Order of two Bloch levels at X in a tetragonal lattice with space group P4cc

A particle in the infinite continuum has H = −∇² + V, with

V = −0.2 C₁ − 0.1 C₂ − 0.3 C₃
C₁ = cos x + cos y
C₂ = sin 2x sin y sin z − sin x sin 2y sin z
C₃ = cos x cos y sin 2z

The coordinates are the phases bᵢ·r of the cell's reciprocal basis, so ∇² = ∂x² + ∂y² + 1.5∂z², with energies in units of ħ²b₁²/2m. Reciprocal vectors G = (h, j, l) have integer entries, and |G|² = h² + j² + 1.5l².

At Bloch vector k = (1/2, 0, 0), sector A is odd under (x, y, z) → (−x, y, z + π) and (−x, −y, z). Sector B is even under (−x, y, z + π) and (x, −y, z + π). Bound their lowest levels, E_A and E_B, and Δ = E_B − E_A.

Bounds and percentage ranges are rounded outwards (lower limits down, upper ones up). Percentages, and bounds on Δ for this V, come from the printed numbers.

Term by term V ≥ −(0.2×2 + 0.1×2 + 0.3×1) = −0.9, and subdividing the cell proves V ≥ v = −0.701.

Sector A has symmetrized waves of kinetic energy 0.25, 1.25, 2.25, …, of which 19 are needed.

function | kinetic energy t | mean square
f₁ = sin(x/2) | 0.25 | 1/2
f₂ = sin(x/2) cos y | 1.25 | 1/4
f₃ = sin(3x/2) | 2.25 | 1/2
f₄ = cos(x/2) sin y sin z | 2.75 | 1/8
f₅ = sin(3x/2) cos y | 3.25 | 1/4
f₆ = sin(x/2) cos 2y | 4.25 | 1/4
f₇ = cos(3x/2) sin y sin z | 4.75 | 1/8
f₈ = cos(x/2) sin 2y sin z | 5.75 | 1/8
f₉ = sin(x/2) sin 2z | 6.25 | 1/4
f₁₀ = sin(x/2) cos y sin 2z | 7.25 | 1/8
f₁₁ = cos(3x/2) sin 2y sin z | 7.75 | 1/8
f₁₂ = sin(3x/2) sin 2z | 8.25 | 1/4
f₁₃ = cos(5x/2) sin y sin z | 8.75 | 1/8
f₁₄ = sin(3x/2) cos y sin 2z | 9.25 | 1/8
f₁₅ = sin(x/2) cos 2y sin 2z | 10.25 | 1/8
f₁₆ = cos(x/2) sin 3y sin z | 10.75 | 1/8
f₁₇ = cos(5x/2) sin 2y sin z | 11.75 | 1/8
f₁₈ = sin(3x/2) cos 2y sin 2z | 12.25 | 1/8
f₁₉ = cos(3x/2) sin 3y sin z | 12.75 | 1/8

C₁f₁ = −(1/2) f₁ + f₂ + (1/2) f₃
C₂f₁ = (1/2) f₇ − (1/2) f₈ + (1/2) f₁₁ − (1/2) f₁₃
C₃f₁ = −(1/2) f₁₀ + (1/2) f₁₄
Vf₁ = 0.1 f₁ − 0.2 f₂ − 0.1 f₃ − 0.05 f₇ + 0.05 f₈ + 0.15 f₁₀ − 0.05 f₁₁ + 0.05 f₁₃ − 0.15 f₁₄
C₁f₂ = (1/2) f₁ − (1/2) f₂ + (1/2) f₅ + (1/2) f₆
C₂f₂ = −(1/4) f₄ + (1/4) f₇ + (1/4) f₁₁ − (1/4) f₁₆ − (1/4) f₁₇ + (1/4) f₁₉
C₃f₂ = −(1/4) f₉ + (1/4) f₁₂ − (1/4) f₁₅ + (1/4) f₁₈
Vf₂ = −0.1 f₁ + 0.1 f₂ + 0.025 f₄ − 0.1 f₅ − 0.1 f₆ − 0.025 f₇ + 0.075 f₉ − 0.025 f₁₁ − 0.075 f₁₂ + 0.075 f₁₅ + 0.025 f₁₆ + 0.025 f₁₇ − 0.075 f₁₈ − 0.025 f₁₉

So f₁ has energy θ = 0.25 + 0.1 = 0.35, and squared couplings (after normalization) w₂ = 0.2²/2 = 0.02, w₃ = 0.1² = 0.01, w₇ = 0.05²/4 = 0.000625, w₈ = 0.05²/4 = 0.000625, w₁₀ = 0.15²/4 = 0.005625, w₁₁ = 0.05²/4 = 0.000625, w₁₃ = 0.05²/4 = 0.000625 and w₁₄ = 0.15²/4 = 0.005625. Orthogonal to f₁ and f₂, H ≥ t + v ≥ 2.25 − 0.701 = 1.549. So E = 0.3201 is a lower bound if the Schur complement of H − E on f₁ and f₂ is nonnegative. Each other function lowers that by at most the product of its couplings over t + v − E, which leaves 1/2 × [[a, b], [b, c]], with
a = 0.0299 − 0.01/1.2289 − 0.000625/3.7289 − 0.000625/4.7289 − 0.005625/6.2289 − 0.000625/6.7289 − 0.000625/7.7289 − 0.005625/8.2289 ≥ 0.0197
c = 0.51495 − (1/6400)/1.7289 − 0.005/2.2289 − 0.005/3.2289 − (1/6400)/3.7289 − 0.0028125/5.2289 − (1/6400)/6.7289 − 0.0028125/7.2289 − (9/6400)/9.2289 − (1/6400)/9.7289 − (1/6400)/10.7289 − (9/6400)/11.2289 − (1/6400)/11.7289 ≥ 0.50975
|b| = |−0.1 − 0.0003125/3.7289 − 0.0003125/6.7289| ≤ 0.10014
As a > 0 and ac ≥ b², E_A ≥ 0.3201. From above, f₁ + u f₂ has energy (0.35 − 0.2 u + 0.675 u²)/(1 + 0.5 u²), and u = 0.2 gives E_A ≤ 0.3304.

Sector B starts at t = 0.25, 1.25, 2.25, …, of which 19 are needed.

function | t | mean square
g₁ = cos(x/2) | 0.25 | 1/2
g₂ = cos(x/2) cos y | 1.25 | 1/4
g₃ = cos(3x/2) | 2.25 | 1/2
g₄ = sin(x/2) sin y sin z | 2.75 | 1/8
g₅ = cos(3x/2) cos y | 3.25 | 1/4
g₆ = cos(x/2) cos 2y | 4.25 | 1/4
g₇ = sin(3x/2) sin y sin z | 4.75 | 1/8
g₈ = sin(x/2) sin 2y sin z | 5.75 | 1/8
g₉ = cos(x/2) sin 2z | 6.25 | 1/4
g₁₀ = cos(x/2) cos y sin 2z | 7.25 | 1/8
g₁₁ = sin(3x/2) sin 2y sin z | 7.75 | 1/8
g₁₂ = cos(3x/2) sin 2z | 8.25 | 1/4
g₁₃ = sin(5x/2) sin y sin z | 8.75 | 1/8
g₁₄ = cos(3x/2) cos y sin 2z | 9.25 | 1/8
g₁₅ = cos(x/2) cos 2y sin 2z | 10.25 | 1/8
g₁₆ = sin(x/2) sin 3y sin z | 10.75 | 1/8
g₁₇ = sin(5x/2) sin 2y sin z | 11.75 | 1/8
g₁₈ = cos(3x/2) cos 2y sin 2z | 12.25 | 1/8
g₁₉ = sin(3x/2) sin 3y sin z | 12.75 | 1/8

C₁g₁ = (1/2) g₁ + g₂ + (1/2) g₃
C₂g₁ = (1/2) g₇ − (1/2) g₈ − (1/2) g₁₁ + (1/2) g₁₃
C₃g₁ = (1/2) g₁₀ + (1/2) g₁₄
Vg₁ = −0.1 g₁ − 0.2 g₂ − 0.1 g₃ − 0.05 g₇ + 0.05 g₈ − 0.15 g₁₀ + 0.05 g₁₁ − 0.05 g₁₃ − 0.15 g₁₄
C₁g₂ = (1/2) g₁ + (1/2) g₂ + (1/2) g₅ + (1/2) g₆
C₂g₂ = −(1/4) g₄ − (1/4) g₇ + (1/4) g₁₁ − (1/4) g₁₆ + (1/4) g₁₇ − (1/4) g₁₉
C₃g₂ = (1/4) g₉ + (1/4) g₁₂ + (1/4) g₁₅ + (1/4) g₁₈
Vg₂ = −0.1 g₁ − 0.1 g₂ + 0.025 g₄ − 0.1 g₅ − 0.1 g₆ + 0.025 g₇ − 0.075 g₉ − 0.025 g₁₁ − 0.075 g₁₂ − 0.075 g₁₅ + 0.025 g₁₆ − 0.025 g₁₇ − 0.075 g₁₈ + 0.025 g₁₉

Here θ = 0.25 − 0.1 = 0.15, and w₂ = 0.2²/2 = 0.02, w₃ = 0.1² = 0.01, w₇ = 0.05²/4 = 0.000625, w₈ = 0.05²/4 = 0.000625, w₁₀ = 0.15²/4 = 0.005625, w₁₁ = 0.05²/4 = 0.000625, w₁₃ = 0.05²/4 = 0.000625 and w₁₄ = 0.15²/4 = 0.005625. Keeping g₁ and g₂, with E = 0.1214 below 2.25 − 0.701:
a = 0.0286 − 0.01/1.4276 − 0.000625/3.9276 − 0.000625/4.9276 − 0.005625/6.4276 − 0.000625/6.9276 − 0.000625/7.9276 − 0.005625/8.4276 ≥ 0.01959
c = 0.5143 − (1/6400)/1.9276 − 0.005/2.4276 − 0.005/3.4276 − (1/6400)/3.9276 − 0.0028125/5.4276 − (1/6400)/6.9276 − 0.0028125/7.4276 − (9/6400)/9.4276 − (1/6400)/9.9276 − (1/6400)/10.9276 − (9/6400)/11.4276 − (1/6400)/11.9276 ≥ 0.50942
|b| = |−0.1 + 0.0003125/3.9276 + 0.0003125/6.9276| ≤ 0.09988
As a > 0 and ac ≥ b², E_B ≥ 0.1214. From above, g₁ + u g₂ has energy (0.15 − 0.2 u + 0.575 u²)/(1 + 0.5 u²), and u = 0.2 gives E_B ≤ 0.1304.

So far −0.209 ≤ Δ ≤ −0.1897, which already puts B lower. Now let P project on a sector's n functions of least kinetic energy, listed above or not. Ritz's upper bound ignores the rest. Schur's lower bound keeps the couplings to them, but lowers V to −0.701 among them. Aronszajn's lowers W = V + 0.701 ≥ 0 to WP(PWP)⁻¹PW, and also bounds the second level, which Temple's inequality needs.

sector | n | Ritz (upper) | Schur | Aronszajn | Temple | (upper − best lower)/splitting | time
A | 1 | 0.350 | 0.268 | 0.274 | 0.198 | 38% | 5 ms
A | 3 | 0.3253 | 0.3229 | 0.3229 | 0.3114 | 1.2% | 5 ms
A | 7 | 0.3251 | 0.3230 | 0.3230 | 0.3119 | 1.1% | 5 ms
A | 18 | 0.32407 | 0.32319 | 0.32319 | 0.31733 | 0.44% | 8 ms
A | 40 | 0.3232632 | 0.3232603 | 0.3232603 | 0.3232279 | 0.0015% | 12 ms
B | 1 | 0.150 | 0.096 | 0.100 | 0.057 | 25% | 4 ms
B | 3 | 0.1258 | 0.1235 | 0.1235 | 0.1115 | 1.2% | 5 ms
B | 7 | 0.1256 | 0.1235 | 0.1235 | 0.1118 | 1.1% | 5 ms
B | 18 | 0.12449 | 0.12363 | 0.12363 | 0.11762 | 0.43% | 7 ms
B | 40 | 0.1236954 | 0.1236928 | 0.1236929 | 0.1236640 | 0.0013% | 12 ms

Hence −0.1995703 ≤ Δ ≤ −0.1995649, and B is lower. Among all the levels at this k (uncertified), E_A is band 2 and E_B is band 1.

First-order perturbation theory gives Δ = −0.2. Second order gives 0.35 − 0.02/1 − 0.01/2 − 0.000625/4.5 − 0.000625/5.5 − 0.005625/7 − 0.000625/7.5 − 0.000625/8.5 − 0.005625/9 ≈ 0.323162 for A, which is provably too low, by 0.049% to 0.051% of |Δ|. For B it gives 0.15 − 0.02/1 − 0.01/2 − 0.000625/4.5 − 0.000625/5.5 − 0.005625/7 − 0.000625/7.5 − 0.000625/8.5 − 0.005625/9 ≈ 0.123162, which is provably too low, by about 0.27% of |Δ|.

With λV in place of V, second order predicts Δ ≈ −0.2 λ.

λ | predicted | certified Δ
−1 | 0.200 | [0.199, 0.200]
0.25 | −0.0500 | [−0.0500, −0.0499]
0.5 | −0.100 | [−0.1000, −0.0999]
1 | −0.200 | [−0.200, −0.199]
2 | −0.400 | [−0.397, −0.396]
4 | −0.800 | [−0.778, −0.777]